The saturation field of the Hubbard model on a chain with triangles and four sites per cell

Spin-½ electrons move on an infinite one-dimensional lattice with sites A, B, C and D in each cell. Each cell's bonds, with the far end's cell offset in brackets, are of five types:
  α: A–C
  β: A–D
  γ: B–D, D–B(1)
  δ: B–B(1)
  ζ: D–D(1)
Coordination numbers are 2 for A, 4 for B, 1 for C, and 5 for D.

  H = −Σ_bonds t T_ij + Σ_sites U d_i,

with T_ij = Σ_σ (c†_iσ c_jσ + h.c.), n_i = n_i↑ + n_i↓ and d_i = n_i↑ n_i↓. Here t = 1 and U = 8. There is n = 1 electron per site. A field adds −ω times the total Sᶻ. What is the least ω = ω_c at which the state with all spins up is a ground state?

Bounds are rounded outwards (lower ones down, upper ones up), and Lanczos's values of Δ up; a tiny safety margin can shift even round values. Percentages come from the printed bounds.

A lower bound on ω_c. The polarized state cannot hop, and is an eigenstate of H with energy 0 per site. If one flipped spin changes H by Δ, a dilute gas of them wins for ω < −Δ. Apply S⁻_D, summed over the cells R with phase exp(ikR) at k = π. Lanczos's recursion from this state has the diagonal elements 0, 8, 888/113, ≈7.5509, ≈6.4109 and squared couplings 14, 113/7, ≈12.315, ≈12.643. Numbers marked ≈ are rounded from exact fractions, which the later steps use. Two vectors give Δ = 4 − √(16 + 14) ≤ −1.4772, and further ones −1.7378, −1.7845 and −1.7956.
A larger basis has every configuration, up to translation, that H reaches in a few steps from a flip within one site. With 154 of them, the lowest Δ is about −1.147 at k = 0, −1.205 at π/6, −1.359 at π/3, −1.554 at π/2, −1.719 at 2π/3, −1.799 at 5π/6, −1.807 at 11π/12 and −1.807 at π. At k = 11π/12, the best of 13 values scanned, the proved bounds are:
steps | configurations | ω_c is at least
1 | 16 | 1.5888
2 | 34 | 1.7797
3 | 60 | 1.8040
4 | 90 | 1.8067
6 | 154 | 1.8071
Going on to 346 configurations adds nothing at this precision.
The flip can also fall apart. A hole at k = 5π/6 changes H by at most −2.5337, and a distant down electron at k = 0 by at most 3.8674, which together prove nothing.

An upper bound. Spread the terms of one cell of H − ωSᶻ − μ Σ n_i over equivalent places in a cluster operator h, or in several (I, II, …). The whole is then a positive sum of symmetric copies of these, so if all spins up is lowest in each, it is an exact ground state. The table has the least ω for which this was proved, with each type of term's total shared equally and with the shares optimized. In equal sharing, each of several clusters counts once for every symmetric copy that it has per cell. Sites are named by position, so B1 is site B of cell 1.
row | sites | bonds | equal weights | optimized | excess over 1.8071 | seconds
(a) | B0 D0 B1; A0 C0 D0; D0 B1 D1 | 2γ 1δ; 1α 1β; 2γ 1ζ | 5.562 | 2.942 | 63% | 0.4
(b) | B0 D0 B1 D1; A0 B0 C0 D0 | 3γ 1δ 1ζ; 1α 1β 1γ | 4.574 | 2.697 | 49% | 0.5
(c) | A0 B0 D0 B1 D1; A0 B0 C0 D0 B1 | 1β 3γ 1δ 1ζ; 1α 1β 2γ 1δ | 3.475 | 2.601 | 44% | 1
(d) | A0 B0 C0 D0 B1; B0 D0 B1 D1 B2 | 1α 1β 2γ 1δ; 4γ 2δ 1ζ | 3.983 | 2.639 | 46% | 0.9
(e) | A0 B0 C0 D0 B1 D1 | 1α 1β 3γ 1δ 1ζ | 2.938 | 2.598 | 44% | 0.8
(f) | D0 A1 B1 C1 D1 B2 D2 | 1α 1β 4γ 1δ 2ζ | 3.101 | 2.261 | 25% | 3

Row (e), with sites numbered from 1 as listed, has bonds α 13, β 14, γ 24 45 56, δ 25, ζ 46. At ω = 2.6 and μ = 4.083, take
  h = −T_13 − T_14 − 0.226 T_24 − 1.019 T_45 − 0.755 T_56 − T_25 − T_46 + 8 d_1 + 0.441 d_2 + 7.559 d_5 + 8 d_3 + 5.303 d_4 + 2.697 d_6 − 4.083 n_1 − 0.575 n_2 − 3.508 n_5 − 4.083 n_3 − 2.602 n_4 − 1.481 n_6 − 2.6 Sᶻ_1 − 0.978 Sᶻ_2 − 1.622 Sᶻ_5 − 2.6 Sᶻ_3 − 1.519 Sᶻ_4 − 1.081 Sᶻ_6.
All spins up has −21.532. With Sᶻ lower by ½, 1, 3/2, … the lowest levels exceed that by about 0.001, 0.001, 0.21, 0.35, 1.60, 2.00, 3.62, 4.27, 6.03, 7.06, 9.32, 10.40. So ω_c ≤ 2.6. The table's 2.598 has a separate certificate, not shown, with less rounded coefficients.

Row (f) is best, and equal weights reach only 2.938. Result: 1.8071 ≤ ω_c ≤ 2.261. So no larger complex can lie more than 0.4539 per flip below the best of the trial states. The upper bound comes from row (f), by a separate certificate that is not shown.